A one-dimensional cluster ABCD with contact forces

The real line holds one particle A of mass 1, one particle B of mass 1, one particle C of mass 1 and one particle D of mass 9. H = Σpᵢ²/2mᵢ + Σgᵢⱼδ(xᵢ − xⱼ) over six pairs (ħ = 1), where g(AB) = 1, g(AC) = −3, g(AD) = −2, g(BC) = −2, g(BD) = 0 and g(CD) = 0. Is ABCD stable, and where is the bottom E of its spectrum?

Decimal bounds, including those on the margin of stability, are rounded outwards (lower ones down, upper ones up). Percentages come from the printed bounds.

A pair of reduced mass μ has the cusp exp(−κ|x|), with κ = −μg: κ(AB) = −1 × 1/2 = −1/2, κ(AC) = 3 × 1/2 = 3/2, κ(AD) = 2 × 9/10 = 9/5, κ(BC) = 2 × 1/2 = 1, κ(BD) = 0 × 9/10 = 0 and κ(CD) = 0 × 9/10 = 0. So AC is bound at −½ × 3/2 × 3 = −9/4, AD is bound at −½ × 9/5 × 2 = −9/5 and BC is bound at −½ × 1 × 2 = −1.

Hall–Post: the internal kinetic energy is the sum of the pairs' relative ones with weights (mᵢ + mⱼ)/12, and each weight divides that pair's energy. Dropping the AB repulsion leaves E ≥ −(9/4)/(1/6) − (9/5)/(5/6) − 1/(1/6) = −1083/50 = −21.6600.

Barta: E is at least the least Hψ/ψ of any positive ψ. The product ψ of the six cusps cancels every δ, and decays in each gap at the rate a = Σκ of the pairs spanning it. With vᵢ = −∂ᵢ ln ψ/mᵢ, the twelve orderings up to reflection have
ordering | a | v | Hψ/ψ = −Σ½mv² | probability
ABCD | 14/5, 43/10, 9/5 | −14/5, −3/2, 5/2, 1/5 | −167/20 | 0.0130
ABDC | 14/5, 43/10, 5/2 | −14/5, −3/2, 1/5, 5/2 | −167/20 | 0.0093
ACBD | 14/5, 23/10, 9/5 | −14/5, 1/2, 1/2, 1/5 | −87/20 | 0.0243
ACDB | 14/5, 23/10, 1/2 | −14/5, 1/2, 1/5, 1/2 | −87/20 | 0.0873
ADBC | 14/5, 1, 5/2 | −14/5, 1/5, −3/2, 5/2 | −167/20 | 0.0402
ADCB | 14/5, 1, 1/2 | −14/5, 1/5, 1/2, 1/2 | −87/20 | 0.2009
BACD | 1/2, 43/10, 9/5 | −1/2, −19/5, 5/2, 1/5 | −213/20 | 0.0727
BADC | 1/2, 43/10, 5/2 | −1/2, −19/5, 1/5, 5/2 | −213/20 | 0.0523
BCAD | 1/2, 1, 9/5 | −1/2, −1/2, −4/5, 1/5 | −3/4 | 0.3125
BDAC | 1/2, 23/10, 5/2 | −1/2, −1/5, −1/5, 5/2 | −69/20 | 0.0978
CABD | 5/2, 23/10, 9/5 | −5/2, 1/5, 1/2, 1/5 | −69/20 | 0.0272
CBAD | 5/2, 1, 9/5 | −5/2, 3/2, −4/5, 1/5 | −19/4 | 0.0625
The least value, in BACD and BADC, proves E ≥ −213/20 = −10.6500. The probabilities go as 1/Πa, and averaging with their unrounded values gives E ≤ −167/40 = −4.1750.

The v need not be a gradient. Squaring ∂ᵢ + mᵢvᵢ proves E ≥ −max Σ½mv² whenever the separation speeds of two neighbours, before and after their exchange, add up to at least −2g: −2 for AB, 6 for AC, 4 for AD, 4 for BC, 0 for BD and 0 for CD. The optimum rounds to this, with v reversed and negated in mirror images.
ordering | v | Σ½mv²
ABCD | −2, −1.49, 2.06, 0.16 | 5.34705
ABDC | −2.04, −1.44, 0.16, 2.06 | 5.3546
ACBD | −3.11, 0.14, 0.59, 0.27 | 5.34795
ACDB | −3.1, 0.6, 0.22, 0.54 | 5.3486
ADBC | −2.16, 0.18, −1.42, 1.92 | 5.33
ADCB | −2.98, 0.14, 0.52, 1.18 | 5.3598
BACD | −0.3, −2.81, 1.57, 0.17 | 5.35555
BADC | −0.22, −2.82, 0.16, 1.56 | 5.3324
BCAD | −2.07, −2, −0.38, 0.5 | 5.33965
BDAC | −0.61, −0.34, 0.68, 2.98 | 5.37765
CABD | −3.07, −0.32, 0.58, 0.31 | 5.3643
CBAD | −2.43, 1.5, −1.4, 0.26 | 5.36165
In ADCB, for instance, AD has 3.12 + 0.88 = 4 with DACB, DC has 0.38 − 0.38 = 0 with ACDB and CB has 0.66 + 3.34 = 4 with ADBC. Hence E ≥ −5.37765.

For an upper bound, let the rate in a gap depend freely on the two groups that it separates: a = 2.9 for A–BCD, 0.92 for B–ACD, 2.5 for C–ABD, 2.6 for D–ABC, 4 for AB–CD, 2.8 for AC–BD and 2 for AD–BC.
ordering | probability, rounded to sum to 1 | v | Σ½mv² | contacts Σga
ABCD | 0.0273 | −2.9, −1.1, 1.4, 13/45 | 6.166 | 2.9 − 8 = −5.1
ABDC | 0.0284 | −2.9, −1.1, 1/6, 2.5 | 8.060 | 2.9
ACBD | 0.0390 | −2.9, 0.1, 0.2, 13/45 | 4.606 | −8.7 − 5.6 = −14.3
ACDB | 0.1102 | −2.9, 0.1, 47/225, 0.92 | 4.830 | −8.7
ADBC | 0.0568 | −2.9, 0.1, −0.5, 2.5 | 7.500 | −5.8 − 5 = −10.8
ADCB | 0.1543 | −2.9, 0.1, 1.08, 0.92 | 5.256 | −5.8 − 1.84 = −7.64
BACD | 0.0861 | −0.92, −3.08, 1.4, 13/45 | 6.522 | 0.92 − 12 = −11.08
BADC | 0.0895 | −0.92, −3.08, 1/6, 2.5 | 8.416 | 0.92 − 8 = −7.08
BCAD | 0.1721 | −0.92, −1.08, −0.6, 13/45 | 1.562 | −1.84 − 6 − 5.2 = −13.04
BDAC | 0.1278 | −0.92, −47/225, 0.3, 2.5 | 3.790 | −5.6 − 7.5 = −13.1
CABD | 0.0452 | −2.5, −0.3, 0.2, 13/45 | 3.566 | −7.5 + 2.8 = −4.7
CBAD | 0.0633 | −2.5, 0.5, −0.6, 13/45 | 3.806 | −5 + 2 − 5.2 = −8.2
The unrounded entries give E ≤ −4.7873, and sums of 3, 8 and 24 such functions give −4.8337, −4.9141 and −4.9588 (1.2 s).

Against E ≤ −4.9588, relative gaps are 337% for Hall–Post, 115% for Barta and 7.9% for the unrounded v, whose bound is −5.3512 (30 ms). Dropping the AB repulsion lowers that to −5.893. Uncertified, the optimum's multipliers (and the trial state) give probability 0.154 (0.152) to ADCB, 0.102 (0.146) to BCAD and 0.109 (0.136) to BDAC, the trial state's three likeliest orderings, while ⟨δ⟩ is 0.30 (0.53) for AB, 1.63 (1.59) for AC, 2.12 (1.98) for AD, 0.93 (0.87) for BC, 0.34 (0.60) for BD and 0.99 (1.17) for CD.

The same bound on the fragments gives thresholds of at least −4.6450 for B + ACD, at least −2.9889 for D + ABC, −14/5 for AD + BC, −9/4 for AC + BD, at least −1.8001 for C + ABD, at least −1.0001 for A + BCD and 0 for AB + CD. So ABCD is stable, by at least 0.3138, or about 6.3% of |E|.